Lowest level of a polyomino of 17 squares with attractive walls

· A · · ·
B C D E F
G H I J K
L M N O ·
P · Q · ·

In the union of these 17 unit squares, a particle has the energy ∫|∇ψ|² + ∮αψ², so that ∂ψ/∂n + αψ = 0 on the boundary. Here α = −2 on every wall. Bound the lowest eigenvalue λ, in the continuum. Also bound s = ∫ψ² over the walls with α = −2, for the normalized ground state.

Bounds are rounded outwards (lower ones down, upper ones up). Gaps and the bounds on s come from the printed numbers.

A constant ψ gives λ ≤ (−2×22)/17 = −44/17. Along a straight run of squares, the energy per unit probability is at least the lowest level of an interval with the same length and end coefficients.

direction | runs | length | α at the ends | level ≥
along x | A, P, Q | 1 | −2, −2 | −5.757
along x | BCDEF, GHIJK | 5 | −2, −2 | −4.001
along x | LMNO | 4 | −2, −2 | −4.006
along y | ACHM, BGLP, DINQ | 4 | −2, −2 | −4.006
along y | EJO | 3 | −2, −2 | −4.039
along y | FK | 2 | −2, −2 | −4.266

No square's two runs are cheaper than A's, so slicing gives λ ≥ −9.763.

From above, try a piecewise bilinear ψ with these corner values:

 ·  0  0  ·  ·  ·
 0  0  0  0  0  0
 0  0  0  0  0  0
 0  0  0  0  0  0
 2  1  0  0  0  ·
16 16  0  0  ·  ·

Summed over A to Q, ∫|∇ψ|² = (0 + 0 + 0 + 0 + 0 + 0 + 0 + 0 + 0 + 0 + 0 + 16 + 4 + 0 + 0 + 1264 + 0)/6 = 214 and ∫ψ² = (0 + 0 + 0 + 0 + 0 + 0 + 0 + 0 + 0 + 0 + 0 + 28 + 4 + 0 + 0 + 3388 + 0)/36 = 95. The integral of ψ² is 446 where α = −2. So λ ≤ −678/95 ≤ −7.136.

Hersch's method gives each shared edge its own number p, and adds p∫ψ² over that edge to the energy on one side and −p∫ψ² on the other, which changes nothing in total. Each square then separates into intervals with these Robin coefficients at their ends (α at walls), and λ is at least the lowest square's level. The table gives each interval's two coefficients and its ground state, with rounded constants and coordinates measured within the square, and adds up the exact levels, each rounded down.

square | x ends: ground state | y ends: ground state | level ≥
A | (−2, −2): cosh(2.40x − 1.2) | (2.3, −2): sinh(1.99y + 1.3) | −5.757 − 3.980 = −9.737
B | (−2, 1.7): cosh(2.01(1−x) + 1.2) | (−1.9, −2): cosh(2.36y − 1.1) | −4.024 − 5.570 = −9.594
C | (−1.7, 2): sinh(1.69(1−x) + 1.2) | (−2.1, −2.3): cosh(2.58y − 1.1) | −2.858 − 6.639 = −9.497
D | (−2, 2.1): sinh(2.00(1−x) + 1.8) | (−1.9, −2): cosh(2.36y − 1.1) | −3.993 − 5.570 = −9.563
E | (−2.1, 0.9): cosh(2.12(1−x) + 0.45) | (−1.3, −2): cosh(2.20y − 0.68) | −4.514 − 4.842 = −9.356
F | (−0.9, −2): cosh(2.14x − 0.45) | (−1.6, −2): cosh(2.27y − 0.88) | −4.582 − 5.136 = −9.718
G | (−2, 1.9): cosh(2.00(1−x) + 1.8) | (−2.3, 1.9): cosh(2.30(1−y) + 1.2) | −4.008 − 5.311 = −9.319
H | (−1.9, 2.5): sinh(1.89(1−x) + 0.98) | (−2.4, 2.1): cosh(2.40(1−y) + 1.3) | −3.565 − 5.773 = −9.338
I | (−2.5, 1.1): cosh(2.51(1−x) + 0.47) | (−1.8, 1.9): sinh(1.80(1−y) + 1.8) | −6.315 − 3.231 = −9.546
J | (−1.1, 1.9): sinh(1.02(1−x) + 0.60) | (−2.9, 1.3): cosh(2.91(1−y) + 0.48) | −1.033 − 8.449 = −9.482
K | (−1.9, −2): cosh(2.36x − 1.1) | (−2, 1.6): cosh(2.01(1−y) + 1.1) | −5.570 − 4.033 = −9.603
L | (−2, 2.3): sinh(1.99(1−x) + 1.3) | (−2.3, 2.3): exp(−2.3y) | −3.980 − 5.290 = −9.270
M | (−2.3, 2): cosh(2.30(1−x) + 1.3) | (−2, 2.4): sinh(1.99(1−y) + 1.2) | −5.305 − 3.973 = −9.278
N | (−2, 2): exp(−2x) | (−2.3, 1.8): cosh(2.31(1−y) + 1.0) | −4.000 − 5.316 = −9.316
O | (−2, −2): cosh(2.40x − 1.2) | (−2, 2.9): sinh(1.99(1−y) + 0.84) | −5.757 − 3.945 = −9.702
P | (−2, −2): cosh(2.40x − 1.2) | (−2, 2.3): sinh(1.99(1−y) + 1.3) | −5.757 − 3.980 = −9.737
Q | (−2, −2): cosh(2.40x − 1.2) | (−2, 2.3): sinh(1.99(1−y) + 1.3) | −5.757 − 3.980 = −9.737

Hence λ ≥ −9.737, set by A, P and Q. Subdividing tightens this. Each row below uses the optimal p on its grid for the lower bound, and Rayleigh–Ritz with piecewise biquadratic functions for the upper one. Graded parts grow as 1:3:5:… from both ends.

parts per side | numbers p | functions | lower | upper | gap/(−upper) | time
1 | 23 | 91 | −9.730 | −9.618 | 1.2% | 9 ms
2 equal | 114 | 317 | −9.712 | −9.688 | 0.25% | 20 ms
4 graded | 500 | 1177 | −9.7041 | −9.6991 | 0.052% | 40 ms
8 graded | 2088 | 4529 | −9.70202 | −9.70104 | 0.010% | 0.2 s
16 graded | 8528 | 17761 | −9.70145 | −9.70121 | 0.0025% | 0.9 s

If α = −2 is changed to β, the old ground state shows that the new level is at most −9.70121 + (β + 2)s.

β | lower | upper | hence
−3 | −19.507 | −19.506 | s ≤ 9.81
−2.2 | −11.383 | −11.382 | s ≤ 8.41
−1.8 | −8.1527 | −8.1521 | s ≥ 7.74
−1 | −3.1988 | −3.1980 | s ≥ 6.50

The best biquadratic trial state has s = 8.07, with 50.6% along the bottom of P, 25.3% along the left of BGLP, 23.9% along the right of P, 0.1% along the bottom of Q and 0.1% along the other twelve.